Choosing N-representability conditions beyond P, Q and G: 7 electrons in 6 orbitals of ON···H···H with H1 1.46 Å from N and 0.89 Å from H4

The reacting complex ON···H···H, with H1 1.46 Å from N and 0.89 Å from H4, in a straight line. It lies in the xy plane. Bond lengths in Å: N–O 1.20. We keep 7 electrons in 6 localized ROHF/6-31G* orbitals of the doublet, and freeze the other 10. Filled in the mean field: 1 = sp(N), 2 = πz(N–O), 3 = σ(H1–H4). Half filled: 4 = π*(N–O). Empty: 5 = πz*(N–O), 6 = σ*(H1–H4).

H = Σ h_pq E_pq + ½ Σ (pq|rs)(E_pq E_rs − δ_qr E_ps), where E_pq = a_p†a_q + b_p†b_q, and a and b annihilate up and down electrons. Our bounds are for this finite model, defined by these rounded integrals, with h_pq = h_qp, (pq|rs) = (qp|rs) = (rs|pq) and all others zero. Repulsion integrals under 6 were replaced by their mean field. All energies are in millihartree.
h11 = −3590, h22 = −3009, h33 = −2535, h44 = −3003, h55 = −2947, h66 = −1965, h13 = −170, h14 = −76, h16 = 177, h25 = −325, h34 = −291, h36 = −235, h46 = 225
(11|11) = 765, (11|22) = 434, (11|33) = 309, (11|44) = 574, (11|55) = 569, (11|66) = 357, (22|22) = 599, (22|33) = 233, (22|44) = 476, (22|55) = 566, (22|66) = 258, (33|33) = 591, (33|44) = 304, (33|55) = 258, (33|66) = 589, (44|44) = 563, (44|55) = 535, (44|66) = 342, (55|55) = 618, (55|66) = 294, (66|66) = 629
(12|12) = 33, (13|13) = 12, (14|14) = 92, (15|15) = 84, (16|16) = 26, (24|24) = 13, (25|25) = 178, (34|34) = 40, (36|36) = 151, (45|45) = 23, (46|46) = 44
(11|13) = 22, (11|14) = −12, (11|16) = −83, (11|25) = 160, (11|34) = 87, (11|36) = 47, (11|46) = −88, (22|13) = 12, (22|16) = −35, (22|25) = −70, (22|34) = 58, (22|36) = 28, (22|46) = −64, (33|14) = 51, (33|16) = 25, (33|25) = 36, (33|34) = −49, (33|36) = 33, (33|46) = 52, (44|13) = 16, (44|16) = −49, (44|25) = 59, (44|34) = 73, (44|36) = 28, (44|46) = −81, (55|13) = 15, (55|14) = −6, (55|16) = −57, (55|25) = 31, (55|34) = 73, (55|36) = 33, (55|46) = −82, (66|13) = 9, (66|14) = 58, (66|16) = 18, (66|25) = 50, (66|34) = −33, (66|36) = 48, (66|46) = 44
(12|15) = 51, (12|56) = −9, (13|14) = 24, (13|16) = −8, (13|34) = 13, (13|36) = 25, (13|46) = −9, (14|16) = −13, (14|36) = 12, (15|26) = −8, (15|56) = −15, (16|25) = −24, (16|34) = −20, (16|46) = 26, (24|45) = 8, (25|34) = 18, (25|36) = 8, (25|46) = −21, (34|36) = 37, (34|46) = −36, (36|46) = −24, (45|56) = −6

How cheaply can we bound the energy E of the lowest doublet to within 3? The variational 2-RDM (two-electron reduced density matrix) lower bound, or bootstrap, is a semidefinite program. Its unknowns are the one- and two-body moments (expectation values), and it minimizes ⟨H⟩ under conditions that the true state meets. The moments that it finds, the minimizer, need not be those of any state. They can be taken real, and averaged over spin rotations and the changes of orbitals' signs that leave H unchanged. For an open shell, averaging over rotations makes the program smaller but the bound weaker. We start with the sum rules ⟨N⟩ = 7, ⟨E_pq N⟩ = 7⟨E_pq⟩ and ⟨S²⟩ = ¾, and with ⟨O†O⟩ ≥ 0 for every O that removes two electrons (the P condition), adds two (Q) or moves one (G). At each step we try further conditions, going on to larger ones, up to a limit, if none gains much. We shortlist them by their results, and from that list keep the cheapest that meets the target, or else the cheapest that gains at least three quarters as much as the best.

For orbital 1, say, n1 = E11, m1 = 2 − n1, q1 = n1 − 1, S1 is its spin, and z1, s1 and d1 project on zero, single and double occupation. A configuration lists the number of electrons in each orbital. The upper bound comes from a truncated configuration-interaction (CI) trial state, here CI in the configurations 222100, 202120, 220102, 221101, 212110, 022120, 220201, 121201, 221200, 112111, 200122 and 221002, at −13005.34. Its main configurations, with their weights rounded down, are 222100 93.1%, 202120 4.3%, 220102 0.97%, 221101 0.40%, 212110 0.36%, 022120 0.32%. We build several such states with the help of full CI, which is affordable here, and pick one with a small error. Full CI also guides the search, by showing how much is left to gain. Numbers are computed in floating point unless they are called proved. Proved bounds are rounded outwards. Unproved energies and gains can be off by 1 in their last digit, as we round them so that they add up. Working uses the printed numbers, an expectation value given without working uses the unrounded moments, and a 0 may be a small number rounded.

Step 1. P, Q and G give −13017.76, which leaves a gap of 12.42. We show a few of the moments, rounded, in units of 10⁻⁴. We mostly pick ones that differ a lot from the trial state's, or that a test below depends on.
moment | meaning | trial state | minimizer
d5 | πz*(N–O) doubly occupied | 474 | 522
s4 | π*(N–O) singly occupied | 9971 | 9732
z3 | σ(H1–H4) empty | 115 | 165
m3n6 | holes in σ(H1–H4) times electrons in σ*(H1–H4) | 490 | 646
S3·S4 | spin correlation of σ(H1–H4) and π*(N–O) | −20 | −160
S4·S5 | spin correlation of π*(N–O) and πz*(N–O) | 7 | 222
E51² | a pair from sp(N) to πz*(N–O) | −1100 | −1523
Against the trial state, the minimizer changes the terms of H that move no electrons by +17.4. Among the others, it saves most on moving a pair from sp(N) to πz*(N–O) (−3.6), then an electron from σ(H1–H4) to σ*(H1–H4) (−2.9), then an electron from σ(H1–H4) to π*(N–O) (−2.8).

Erdahl's T1 condition is ⟨O†O + OO†⟩ ≥ 0 for any sum O of products of three annihilators. The three-body terms cancel. T2 is like T1, but for products of a creator followed by two annihilators. The negative eigenvalues of the whole T1 matrix, over spin orbitals, add up to −2222 in those units, with most weight on products of the orbitals 245 (22%), 346 (20%), 136 (7%) and 356 (7%). Those of T2 add up to −8905, led by 5†45 (6%), 6†46 (5%), 3†34 (5%) and 2†24 (5%).

To find the numbered tests, we scan thousands of simple inequalities at the minimizer, and pick a few that it breaks, favouring short ones with a large estimated gain.

(1) The spin of σ(H1–H4) can't pair fully with sp(N) and π*(N–O) at once. They have spin j ≤ 1, and its product with a spin ½ is at least −(j + 1)/2. So S3·(S1 + S4) ≥ −s3.
⟨s3 + S1·S3 + S3·S4⟩ = 54 + (−5) + (−160) = −111, which is impossible. The trial state gives 37. Mixing in 111/148 ≈ 75% of the trial state would repair it, so alone it can close at most that much of the gap.

(2) An odd number of electrons in σ(H1–H4), π*(N–O) and σ*(H1–H4) leaves a net spin. With Y = m3 − q4 − n6 and T = S3 + S4 + S6, Y + 2Tz is odd, so its square is at least 1, and averaging over rotations gives 3Y² + 4T² ≥ 3.
⟨Y²⟩ = ⟨1 + m3 + n6 + 2 z3 − s4 + 2 d6 − 2 m3q4 − 2 m3n6 + 2 q4n6⟩ = 10000 + 383 + 348 + 2(165) − 9732 + 2(158) − 2(80) − 2(646) + 2(−7) = 179
⟨T²⟩ = ⟨¾ s3 + ¾ s4 + ¾ s6 + 2 S3·S4 + 2 S3·S6 + 2 S4·S6⟩ = ¾(54) + ¾(9732) + ¾(33) + 2(−160) + 2(5) + 2(−128) ≈ 6798
⟨3Y² + 4T² − 3⟩ = 3(179) + 4(6798) − 30000 = −2271, which is impossible. The trial state gives 79.

(3) The spin of π*(N–O) can couple to πz*(N–O) only while that holds one electron, and S4·S5 is −¾ in a singlet and ¼ in a triplet. So S4·S5 ≤ ¼ s5.
⟨¼ s5 − S4·S5⟩ = ¼(269) − 222 ≈ −155, which is impossible. The trial state gives 3.9.

T2′ extends T2 by letting each of its two squares add its own single annihilators, on any of the same orbitals, to O. Braces limit O to some orbitals. Three sets in braces give the orbitals for each of O's three factors. Doublet or quartet limits O to that spin. We can ask that a few orbitals have a positive reduced density matrix, with only the electron numbers and spins that the other orbitals can complete. Its higher moments are new unknowns, shared with any other condition on those orbitals.
A condition's cost is its number of Lagrange multipliers: one for an equation or inequality, and r(r + 1)/2 for each spin block with r rows, which makes 2034 for P, Q and G. Its least eigenvalue is that of its matrix at the current minimizer, in the moments' units, with a row for each distinct product of operators. Its gain is the rise in the bound when we add it and solve again. A density matrix has a row for each allowed state. Higher moments are chosen to make the least eigenvalue as large as possible, even where kept conditions share them.
To search for good orbitals for a type of condition, we estimate the gains of many choices, solve with up to three of the most promising, and list the best. Other candidates may just take the orbitals of a numbered test. In all we solve with 14 conditions, and list 8.
condition | cost | least eigenvalue | gain
(1) alone | 1 | – | 0.27
(2) alone | 1 | – | 1.27
(3) alone | 1 | – | 0.50
doublet T1 on {4}{2,5}{2,5} | 10 | −233 | 1.22
density matrix of {4,5} | 15 | −77 | 0.50
T1 on {3,4,6} | 37 | −94 | 1.37
density matrix of {3,4,6} | 104 | −6.9 | 2.04
T2′ on {3,6}†{4}{3,6} | 115 | −100 | 1.35
We keep the density matrix of {3,4,6}, and the gap falls to 10.38.

Step 2.
moment | meaning | trial state | minimizer
s4 | π*(N–O) singly occupied | 9971 | 9769
m2n5 | holes in πz(N–O) times electrons in πz*(N–O) | 1810 | 2007
S1·S5 | spin correlation of sp(N) and πz*(N–O) | 1 | 10
S4·S5 | spin correlation of π*(N–O) and πz*(N–O) | 7 | 179
E52E64 | electrons from πz(N–O) to πz*(N–O) and from π*(N–O) to σ*(H1–H4) | 0 | 676

The negative eigenvalues of T1 add up to −1564, led by 245 (24%), 356 (11%), 136 (7%) and 255 (6%). Those of T2 add up to −7355, led by 5†45 (6%), 2†25 (5%), 2†24 (4%) and 4†25 (4%).

(4) While πz*(N–O) holds one electron, the other orbitals have spin 0 or 1, to make ½ in all. Then S5·S = ½(S² + S5² − (S − S5)²) is ¾ or −¼. So S5·S ≤ ¾ s5.
⟨S5·S⟩ = ⟨¾ s5 + S1·S5 + S2·S5 + S3·S5 + S4·S5 + S5·S6⟩ = ¾(256) + 10 + (−16) + (−56) + 179 + (−25) = 284
⟨¾ s5 − S5·S⟩ = ¾(256) − 284 = −92, which is impossible. The trial state gives 6.4.

(5) An odd number of electrons in sp(N), πz(N–O), π*(N–O) and πz*(N–O) leaves a net spin. With Y = m1 + m2 − q4 − n5 and T = S1 + S2 + S4 − S5, Y + 2Tz is odd, so 3Y² + 4T² ≥ 3.
⟨Y²⟩ = ⟨1 + m1 + m2 + n5 + 2 z1 + 2 z2 − s4 + 2 d5 + 2 m1m2 − 2 m1q4 − 2 m1n5 − 2 m2q4 − 2 m2n5 + 2 q4n5⟩ = 10000 + 178 + 1021 + 1283 + 2(75) + 2(471) − 9769 + 2(513) + 2(113) − 2(92) − 2(298) − 2(132) − 2(2007) + 2(29) = 57
⟨T²⟩ = ⟨¾ s1 + ¾ s2 + ¾ s4 + ¾ s5 + 2 S1·S2 + 2 S1·S4 − 2 S1·S5 + 2 S2·S4 − 2 S2·S5 − 2 S4·S5⟩ = ¾(29) + ¾(78) + ¾(9769) + ¾(256) + 2(−13) + 2(8) − 2(10) + 2(−94) − 2(−16) − 2(179) = 7055
⟨3Y² + 4T² − 3⟩ = 3(57) + 4(7055) − 30000 = −1609, which is impossible. The trial state gives 85.

We solve with 13 conditions, and list 7.
condition | cost | least eigenvalue | gain
(4) alone | 1 | – | 0.11
(5) alone | 1 | – | 0.15
(4) for every choice of orbitals | 6 | – | 0.11
doublet T1 on {1,3}{3,6}{4,6} | 78 | −20 | 0.77
density matrix of {2,4,5} | 104 | −20 | 1.40
density matrices of {1,2,5}, {1,4,6} and {2,4,5} | 312 | −20 | 2.25
T2′ on {2,3,4,5}†{5}{3,4,5} | 442 | −186 | 0.66
We keep the density matrices of {1,2,5}, {1,4,6} and {2,4,5}, and the gap falls to 8.13.

Step 3.
moment | meaning | trial state | minimizer
s4 | π*(N–O) singly occupied | 9971 | 9833
n5n6 | electrons in πz*(N–O) times electrons in σ*(H1–H4) | 22 | 322
E51² | a pair from sp(N) to πz*(N–O) | −1100 | −1389
E21E65 | electrons from sp(N) to πz(N–O) and from πz*(N–O) to σ*(H1–H4) | 89 | 259
E61E43 | electrons from sp(N) to σ*(H1–H4) and from σ(H1–H4) to π*(N–O) | 403 | 831

The negative eigenvalues of T1 add up to −1056, led by 236 (18%), 346 (11%), 245 (9%) and 136 (9%). Those of T2 add up to −5157, led by 5†36 (5%), 1†23 (4%), 4†36 (4%) and 6†46 (3%).

(6) This tests the amplitude for moving two electrons from sp(N) and πz*(N–O) to πz(N–O) and σ*(H1–H4) with the T2 operators u = E56a3, v = E21a3 and w = E56a4, writing (u,v) for ⟨u†v + vu†⟩.
(u,u) = ⟨n6 + ½ m3n5 − ½ m3n6 − ½ n5n6 − 2 S5·S6⟩ = 327 + ½(276) − ½(582) − ½(322) − 2(11) = −9, which is already impossible
(v,v) = ⟨m2 − ½ m1m2 + ½ m1m3 − ½ m2m3 − 2 S1·S2⟩ = 993 − ½(53) + ½(160) − ½(90) − 2(−24) = 1049.5
(w,w) = ⟨½ n5 + ½ n6 − ½ q4n5 + ½ q4n6 − ½ n5n6 − 2 S5·S6⟩ = ½(1172) + ½(327) − ½(−70) + ½(−19) − ½(322) − 2(11) = 592
(u,v) = ⟨E21E65⟩ = 259
(u,w) = ⟨−½ E43n5 + ½ E43n6⟩ = −½(−222) + ½(85) = 153.5
(v,w) = 0
For O = 5u − v − w, (O,O) = 25(−9) + 1049.5 + 592 − 10(259) − 10(153.5) + 2(0) = −2708.5, which is impossible. The trial state gives 1277.

We solve with 18 conditions, and list 9.
condition | cost | least eigenvalue | gain
(6) with any coefficients | 6 | −102 | 0.17
density matrix of {1,3,6} | 104 | −2.0 | 0.68
density matrix of {2,4,5} | 104 | 0 | 0.00
T2′ on {2,5}†{3}{3,6} | 108 | −9.9 | 0.02
T1 on {1,3,4,6} | 220 | −33 | 1.21
density matrices of {1,2,6}, {1,3,6} and {4,5,6} | 312 | −7.6 | 0.95
density matrices of {1,2,3}, {1,2,6}, {1,3,6} and {4,5,6} | 416 | −7.6 | 0.95
T2′ on {1,3,4,6}†{6}{1,3,4,6} | 744 | −37 | 0.87
T1 on {1,2,3,4,6} | 875 | −34 | 1.37
The last addition has cut the gain of the density matrix of {2,4,5} from 1.40 to 0.00. We keep T1 on {1,3,4,6}, and the gap falls to 6.92.

Step 4.
moment | meaning | trial state | minimizer
s4 | π*(N–O) singly occupied | 9971 | 9893
m3n5 | holes in σ(H1–H4) times electrons in πz*(N–O) | 17 | 248
n5n6 | electrons in πz*(N–O) times electrons in σ*(H1–H4) | 22 | 234
E63² | a pair from σ(H1–H4) to σ*(H1–H4) | −1996 | −2130
E52E64 | electrons from πz(N–O) to πz*(N–O) and from π*(N–O) to σ*(H1–H4) | 0 | 479
Against the trial state, the minimizer changes the terms of H that move no electrons by +9.8. Among the others, it saves most on moving a pair from σ(H1–H4) to σ*(H1–H4) (−2.0), then two electrons from πz(N–O) and π*(N–O) to πz*(N–O) and σ*(H1–H4) (−2.0), then a pair from sp(N) to πz*(N–O) (−1.8).

The negative eigenvalues of T1 add up to −698, led by 236 (23%), 356 (12%), 256 (9%) and 245 (8%). Those of T2 add up to −3599, led by 1†23 (5%), 5†36 (4%), 4†36 (4%) and 5†45 (4%).

We solve with 12 conditions, and list 6.
condition | cost | least eigenvalue | gain
density matrices of {1,2,3}, {1,3,6} and {4,5,6} | 312 | −5.6 | 0.43
T2′ on {2,5}†{2,5}{1,4,6} | 673 | −84 | 0.14
density matrix of {1,3,4,6} | 846 | −0.87 | 1.67
T1 on {2,3,4,5,6} | 875 | −47 | 0.31
T1 on {1,2,3,4,6} | 875 | −19 | 0.16
doublet T1 on {2,5}{1,4,5,6}{1,3,4,5,6} | 946 | −46 | 0.67
We keep the density matrix of {1,3,4,6}, and the gap falls to 5.25.

Step 5.
moment | meaning | trial state | minimizer
s4 | π*(N–O) singly occupied | 9971 | 9929
m3n5 | holes in σ(H1–H4) times electrons in πz*(N–O) | 17 | 112
n5n6 | electrons in πz*(N–O) times electrons in σ*(H1–H4) | 22 | 116
E63² | a pair from σ(H1–H4) to σ*(H1–H4) | −1996 | −2106
E52E64 | electrons from πz(N–O) to πz*(N–O) and from π*(N–O) to σ*(H1–H4) | 0 | 479

The negative eigenvalues of T1 add up to −528, led by 236 (19%), 256 (12%), 245 (10%) and 346 (9%). Those of T2 add up to −2413, led by 2†25 (5%), 5†25 (4%), 4†36 (4%) and 5†45 (4%).

We solve with 24 conditions, and list 12.
condition | cost | least eigenvalue | gain
T2′ on {2,5}†{3,4}{4,6} | 321 | −31 | 0.21
T2′ on {4,5,6} | 606 | −30 | 0.03
doublet T1 on {1,4,6}{2,3,5}{2,4,5} | 780 | −33 | 0.47
density matrix of {3,4,5,6} | 846 | −1.2 | 0.50
T1 on {2,3,4,5,6} | 875 | −39 | 0.31
density matrices of {2,3,4,5} and {3,4,5,6} | 1692 | −1.3 | 0.61
quartet T2 on {1,4,5,6}†{1,3,4,5,6}{2,3,4,5,6} | 1830 | −23 | 0.22
T2 on {3,4,5,6}†{3,6}{1,3,4,5,6} | 2486 | −25 | 0.18
all of T1 | 2695 | −46 | 0.70
T2′ on {2,3,4,5} | 2928 | −86 | 0.18
T2′ on {1,3,4,5,6} | 10455 | −48 | 0.48
all of T2′ | 30201 | −150 | 2.48
We keep all of T2′, and the gap falls to 2.77.

These five additions cost 31683, and meet the target. Leaving out each addition in turn would lose 0.00, 0.00, 0.00, 0.03 and 2.48. So the density matrix of {1,3,4,6}, the costliest that the target can spare, could now be dropped, which would save 846 and leave a gap of 2.80. For comparison, P, Q and G would leave 6.64 with all of T1 at a cost of 2695, or 2.81 with all of T2′ at a cost of 30201.

For the member of the multiplet with Sz = S, which S₊ annihilates, instead of the average over rotations, P, Q and G alone would cost 5772 and leave an energy gap of 6.68.

For the conditions that we kept, the Lagrange multipliers write H as a constant plus terms with nonnegative expectation values (a sum-of-squares certificate, too long to print). Rounding them and the trial state, checking in exact arithmetic and rounding the result outwards proves −13008.11 ≤ E ≤ −13005.33.
Evaluating the certificate in the trial state shows where the remaining gap is, rounded so as to add up: 0.13 in Q, 0.12 in G, 0.03 in the density matrices of {1,2,5}, {1,4,6} and {2,4,5}, 0.14 in the density matrix of {1,3,4,6} and 2.35 in all of T2′. The other conditions have under 0.01 each. Full CI gives −13007.86, so 2.52 of the gap is the trial state's own error.